Two qubits with ZZ coupling, and one mode with rotating-wave coupling

With Pauli matrices X, Y, Z and an untruncated oscillator a, in units of a's quantum,
H = 0.5Z₁ + Z₂ + 0.25Z₁Z₂ + a†a + [(0.8(X₁ + X₂) − 0.8i(Y₁ + Y₂))a† + h.c.].
Bound the ground energy E from below, by sums of squares and by constraints on the ground state's moments.

Bounds are rounded outwards (lower ones down, upper ones up). Gaps and percentages come from the printed numbers.

H is real and commutes with Z₁Z₂(−1)^(a†a). A Ritz state with up to 3 quanta gives E ≤ −3.16097, which is S ≈ 1.91 below the uncoupled level at −1.250. Dropping the square A†A with A = 0.8(X₁ + X₂) − 0.8i(Y₁ + Y₂) + a leaves −2.56 − 0.78Z₁ − 0.28Z₂ − 1.28(X₁X₂ + Y₁Y₂) + 0.25Z₁Z₂, so E ≥ −5.4184, a gap of 1.2 S.

Any other squares A†A may be dropped too, if what remains acts on the qubits alone. Letting A combine a, a† and qubit operators of the same symmetry gives −3.7882, closing 72% of that gap. Further terms in A, the best pair first, with the runners-up in brackets:
Z₁a and Z₁a†: −3.2299, 97% closed (in their place, the pair with Z₂a would reach about −3.2308 and that with Z₁Z₂a −3.6619).
Z₂a and Z₂a†: −3.16169, 99.97% closed (in their place, the pair with Z₁Z₂a would reach about −3.16169 and that with X₁X₂a −3.21835).

Pruned and rounded, such a certificate is H = R + Σ Qᵢⱼvᵢ†vⱼ, with Q positive semidefinite and given by its lower triangle:
v = (X₁, iY₁, X₂, iY₂, iY₁Z₂, Z₁X₂, iZ₁Y₂, a, a†, Z₁a, Z₁a†),
Q = [0.648; −0.168, 0.185; 0.509, 0.003, 0.641; −0.153, 0.009, −0.258, 0.153; −0.484, −0.016, −0.518, 0.146, 0.508; −0.153, 0.009, −0.043, −0.065, 0.146, 0.153; 0.509, 0.003, 0.424, −0.043, −0.518, −0.258, 0.641; 0.4, −0.112, 0.4, −0.186, −0.291, 0, 0.214, 0.33; 0.279, 0.009, 0.298, −0.084, −0.291, −0.084, 0.298, 0.168, 0.17; −0.4, 0.112, −0.214, 0, 0.291, 0.186, −0.4, −0.168, −0.168, 0.33; 0.279, 0.009, 0.298, −0.084, −0.291, −0.084, 0.298, 0.168, 0.168, −0.168, 0.17].
Expanding reproduces H's terms with oscillators, for example:
X₁a: 0.4 + 0.279 + 0.112 + 0.009 = 0.8
iY₁a: 0.4 + 0.279 + 0.112 + 0.009 = 0.8
X₂a: 0.4 + 0.298 + 0.186 − 0.084 = 0.8
iY₂a: 0.186 − 0.084 + 0.4 + 0.298 = 0.8
a†a: 0.33 + 0.17 + 0.33 + 0.17 = 1
X₁Z₂a: 0.291 − 0.291 = 0
iY₁Z₂a: 0.291 − 0.291 = 0
Z₁X₂a: −0.214 + 0.298 − 0.084 = 0
iZ₁Y₂a: −0.084 − 0.214 + 0.298 = 0
a²: 0.168 − 0.168 = 0
What remains is R = −3.269, so E ≥ −3.269. This short version closes 95% of the first gap.

Allowing every A that is linear in the oscillator is the same as minimizing ⟨H⟩ over moments of degree 2 with all ⟨A†A⟩ ≥ 0, and gives −3.16169. An eigenstate also has ⟨[H, O]⟩ = 0.
A ground state has ⟨O†[H, O]⟩ ≥ 0 as well, since O cannot lower its energy. One case limits the fourth moment:
O = a²: ⟨1.6(X₁a†²a + X₂a†²a) − 1.6i(Y₁a†²a + Y₂a†²a) + 2a†²a²⟩ ≤ 0.

In the table O runs over the products whose commutator fits the degree, and ⟨Oᵢ†[H, Oⱼ]⟩ is a positive matrix.
constraints | moments | lower bound | gap/S | time
degree 2: squares | 27 | −3.16169 | 3.8e-4 | 9 ms
and [H, O] | 27 | −3.16169 | 3.8e-4 | 10 ms
and O†[H, O] | 27 | −3.16169 | 3.8e-4 | 20 ms
degree 4: squares alone | 65 | −3.16169 | 3.8e-4 | 20 ms
and O†[H, O] for O = a² | 65 | −3.16169 | 3.8e-4 | 20 ms
and [H, O] | 65 | −3.16169 | 3.8e-4 | 20 ms
and O†[H, O] | 65 | −3.16166* | 3.6e-4 | 70 ms
*Proved, but the solver was too inaccurate to tell whether these constraints give more.
Squares of degree 4 alone gain nothing, as their quartic terms cannot cancel. The solver's residuals are bounded with the ground state's ‖aᵏψ‖ ≤ 3.2ᵏ, which follows from taking those powers for O. Maximizing ⟨H⟩ under the last row's constraints gives E ≤ −2.94 with no trial state.

With ⟨H⟩ held below the Ritz bound, the sixth row encloses these moments of the equal mixture of ground states:
moment | first row's optimum (uncertified) | proved
⟨Z₁⟩ | −0.075 | [−0.078, −0.072]
⟨Z₂⟩ | −0.288 | [−0.30, −0.28]
⟨Z₁Z₂⟩ | −0.042 | [−0.043, −0.041]
⟨X₁a⟩ | −0.792 | [−0.84, −0.74]
⟨iY₁a⟩ | −0.792 | [−0.84, −0.74]
⟨X₂a⟩ | −0.745 | [−0.79, −0.70]
⟨iY₂a⟩ | −0.745 | [−0.79, −0.70]
⟨a²⟩ | within 1e-4 of 0 | [−0.13, 0.13]
⟨a†a⟩ | 2.095 | [2.01, 2.18]